Temple and Schur bounds for Fe₄ as a sulfide-bridged chain

All 4 sites are Fe²⁺ (s = 2). H = Σ J Sᵢ·Sⱼ over 3 bonds (model values, cm⁻¹):
J = 60 on 1–2, 2–3
J = 55 on 3–4
Bound E(S), the lowest energy of total spin S, and find the ground state's spin.

Bounds are rounded outwards (lower ones down, upper ones up), and the squared elements w and the terms of Schur's sum are rounded up. Errors and differences come from the printed numbers.

With S(…) summing spins, H is H₀ = 60 S(1,3)·S₂ plus V = 55 S₃·S₄. If S(1,3) and S(1,2,3) have spins a and b, H₀ has Kambe's levels ε = −30 a(a+1) + 30 b(b+1) − 180. Also 55 S₃·S₄ ≥ −55×2×(2 + 1) = −330.

By Weyl, a sector's nth level is at least its nth ε − 330; ρ is this bound for n = 2. Its first Kambe state has ⟨H⟩ = η ≥ E, where each bond of V adds J × projection factors × the dot product of the groups it joins. V's squared elements w to other states follow from 6j symbols, and only nonzero ones are listed. Temple gives E ≥ η − Σw/(ρ − η) if η < ρ. The Schur complement gives E ≥ L if L < ρ and Σ w/(ε − 330 − L) ≤ η − L.

S = 0, 5 multiplets: (a, b) = (4, 2) at ε = −600, (3, 2) at −360, (2, 2) at −180, (1, 2) at −60, …
  η = −600 + 55×(5/6)×(−6) = −875, and ρ = −690.
  To (3, 2) at −360: w = 55²×9/7 < 3890
  Temple: E ≥ −875 − 3890/185 ≥ −896.1.
  Schur: L = −894.1 works, as 3890/204.1 ≤ 19.06 ≤ 19.1.

S = 1, 12 multiplets: (a, b) = (4, 2) at ε = −600, (3, 1) at −480, (4, 3) at −420, (3, 2) at −360, …
  η = −600 + 55×(5/6)×(−5) = −4975/6, between −829.17 and −829.16, and ρ = −810.
  To (3, 1) at −480: w = 55²×81/70 < 3501
  To (4, 3) at −420: w = 55²×5/9 < 1681
  To (3, 2) at −360: w = 55²×25/28 < 2701
  To (3, 3) at −180: w = 55²×1/105 < 28.81
  Temple: E ≥ −829.17 − 7911.81/19.16 ≥ −1242.2, worse than Weyl's −930.
  Schur: L = −895.2 works, as 3501/85.2 + 1681/145.2 + 2701/205.2 + 28.81/385.2 ≤ 41.1 + 11.58 + 13.17 + 0.08 = 65.93 ≤ 66.03.

S = 2, 16 multiplets: (a, b) = (4, 2) at ε = −600, (3, 1) at −480, (4, 3) at −420, (2, 0) at −360, …
  η = −600 + 55×(5/6)×(−3) = −737.5, and ρ = −810.
  To (3, 1) at −480: w = 55²×27/10 = 8167.5
  To (4, 3) at −420: w = 55²×10/7 < 4322
  To (3, 2) at −360: w = 55²×9/28 < 972.4
  To (3, 3) at −180: w = 55²×6/245 < 74.09
  Temple fails, as η ≥ ρ.
  Schur: L = −884.5 works, as 8167.5/74.5 + 4322/134.5 + 972.4/194.5 + 74.09/374.5 ≤ 109.64 + 32.14 + 5 + 0.2 = 146.98 ≤ 147.

S = 3, 17 multiplets: (a, b) = (4, 2) at ε = −600, (3, 1) at −480, (4, 3) at −420, (3, 2) at −360, …
  η = −600 + 0 = −600, and ρ = −810.
  To (3, 1) at −480: w = 55²×108/35 < 9335
  To (4, 3) at −420: w = 55²×15/7 < 6483
  To (3, 3) at −180: w = 55²×9/245 < 111.2
  Temple fails, as η ≥ ρ.
  Schur: L = −857.5 works, as 9335/47.5 + 6483/107.5 + 111.2/347.5 ≤ 196.53 + 60.31 + 0.32 = 257.16 ≤ 257.5.

Diagonalization certifies −886.4226 ≤ E(0) ≤ −886.4225. Errors from that upper end, relative to η − E ≈ −875 + 886.4225 = 11.4225, with Schur and Ritz keeping the lowest Kambe states exactly:
  Weyl: ≥ −930 (382%)
  Temple: ≥ −896.1 (85%)
  1 state: ≥ −894.1 (67%), ≤ −875 (100%)
  2 states: ≥ −886.83 (3.6%), ≤ −885.78 (5.6%)
  3 states: ≥ −886.441 (0.16%), ≤ −886.390 (0.28%)
  4 states: ≥ −886.4237 (0.011%), ≤ −886.4208 (0.015%)
Second-order perturbation theory, −875 − 3890/240 ≈ −891.2, is too low by 42% of η − E.

For other spins Weyl gives E(4) ≥ −930 from (4, 2), E(5) ≥ −750 from (4, 3), E(6) ≥ −510 from (4, 4), and no less for the rest. Schur improves that to E(4) ≥ −768.3. That leaves S = 0 and 1 open. With every sector diagonalized, E(0) ≤ −886.4225 and any other spin has E ≥ −859.46, so 0 is lowest, by at least 26.9625 cm⁻¹.